The lowest G level of four bosons on a centre of charge 10, by projecting the repulsion

Four identical spinless bosons of unit mass and charge −1 move around a fixed charge Z = 10. In the continuum and in atomic units, H = Σᵢ(pᵢ²/2 − 10/rᵢ) + Σᵢ<ⱼ 1/rᵢⱼ. The sector G has L = 4 and even parity, with multiplets at E₁ ≤ E₂ ≤ …. Enclose E₁.

Bounds and ranges are rounded outwards (lower ends down, upper ends up), with the blocks' levels rounded down. The shares kept and each step's gap come from the printed numbers.

Without repulsion the orbitals lie at −50/n², and G begins with 1s³5g at −152; 1s³6g at −151.389. So E₁ ≥ −152. As Z → ∞ the lowest level becomes 1s³5g. The hydrogenic Slater integrals of 1s³5g, in units of Z, are F⁰ = 5/8 for 1s²; F⁰ = 0.04000, G⁴ = 325/3265173504 for 1s5g.

For a projector P on pair functions, Cauchy–Schwarz gives 1/r₁₂ ≥ P(P r₁₂ P)⁻¹P (Bazley). With a single function this replaces ⟨1/r₁₂⟩ by 1/⟨r₁₂⟩. At Z = 10 the six pairs of 1s³5g G are:
pair | number | ⟨1/r₁₂⟩ | ⟨r₁₂⟩ | share kept
1s² S | 3 | F⁰ = 6.250 | 0.2188 | 73%
1s5g G | 3 | F⁰ + G⁴/9 = 0.4000 | 2.754 | 91%
Summed over pairs, that keeps 14.8 of a repulsion of 20.0.

Let P cover all pairs from 1s, 5g, so that a boson outside this set feels no repulsion. Lower all omitted orbitals of each l to the first of them, written for instance ≥6g (Fox). This comparison Hamiltonian splits into blocks. The inner block, with all four in the set, has eight states, starting at −137.197. The others have infinitely degenerate levels. Here are the lowest few, one for each symmetry of the core, which is named by its largest component:
1s³ S + ≥6g: −136.286 − 50/36 ≥ −137.675
1s² S + ≥2p, ≥4f: −95.429 − 50/4 − 50/16 ≥ −111.054
The first undercuts −137.197, so E₁ ≥ −137.675.

Next we add hydrogenic shells or compact orbitals r^(l+j) exp(−20r), j = 0, 1, …, whose one-boson levels are also replaced by lower bounds. Compact (1,1) means one s and one p in all. At each step E₁ lies above the lesser of the two block columns, and below full CI in the same orbitals, all verified in interval arithmetic. Gaps are relative to 18.970, the best CI energy's rise above −152, and times leave out the integrals and the other moves.
step | added | states | inner block's lowest level | lowest other block | CI | gap | seconds | other moves tried, and their gaps
1 | 1s, 5g | 8 | −137.197 | S + ≥6g at −137.675 | −132.049 | 30% | 0.3 | –
2 | compact (1,1) | 24 | −134.478 | S + ≥6g at −134.956 | −132.355 | 14% | 0.07 | 6g–7g: 27%
3 | compact (2,2,1) | 161 | −133.629 | S + ≥6g at −134.107 | −132.698 | 7.4% | 0.3 | 6g–7g: 11%
4 | 6g–7g | 1040 | −133.699 | S + ≥8g at −133.500 | −132.877 | 4.3% | 0.5 | compact (3,3,2,1): 5.5%
5 | compact (3,3,2,1) | 3689 | −133.442 | S + ≥8g at −133.242 | −132.992 | 2.4% | 1.3 | 8g: 4.3%
6 | compact (5,4,3,2) | 11026 | −133.338 | S + ≥8g at −133.139 | −133.027 | 1.6% | 2.5 | 8g: 2.4%
7 | compact (7,6,5,4,3) | 100687 | −133.243 | S + ≥8g at −133.044 | −133.030 | 1.1% | 22 | 8g: 1.6%
Step 4 moves the limiting block's ≥6g to ≥8g, worth 50(1/36 − 1/64) = 0.608, and the bound, now set by the inner block, gains 0.408. Thus −133.243 ≤ E₁ ≤ −133.030, from step 7.

These diagnostics are uncertified, and use unrounded values. The last CI state's repulsion of 18.0 comes mainly from the pair symmetries below. The fourth column is the share that the projection misses in each step's own CI state. The last is how far the lowest inner level, whichever state that then is, falls if this symmetry's repulsion is dropped.
symmetry | pairs | repulsion | missed at steps 1–7 | fall
S | 3.00 | 17.1 | 27%, 6.6%, 3.1%, 3.1%, 2.2%, 1.8%, 1.2% | 17.7
G | 3.00 | 0.837 | 9.2%, 9.2%, 9.2%, 0.21%, 0.21%, 0.22%, 0.21% | 1.02
In all 0.21 is missed, 99% of it in S pairs, against a last gap of 0.213. Traces aside, the CI state (in brackets, the inner block's) has 2.999 (2.999) s and 1.000 (1.000) g bosons, and in unscreened orbitals it includes 69% (70%) 1s³5g and 30% (28%) 1s³6g.

The G continuum starts at the lowest S level of three bosons, which a separate calculation puts in [−132.06, −132.05]. So E₁ is bound by 0.97 to 1.20. With the inner block's next level in place of its lowest, the best step gives only E₂ ≥ −133.044, which proves no gap above E₁.

Beyond first order, Δ = E₁ + (38/25)Z² − 1.99500Z lies in [−1.193, −0.980]. Projection and CI at other charges give:
Z = 6 (1s, 5g–10g + 14 compact): E₁ in [−43.888, −43.725], Δ in [−1.138, −0.975]
Z = 18 (1s, 5g + 25 compact): E₁ in [−457.991, −457.372], Δ in [−1.421, −0.802]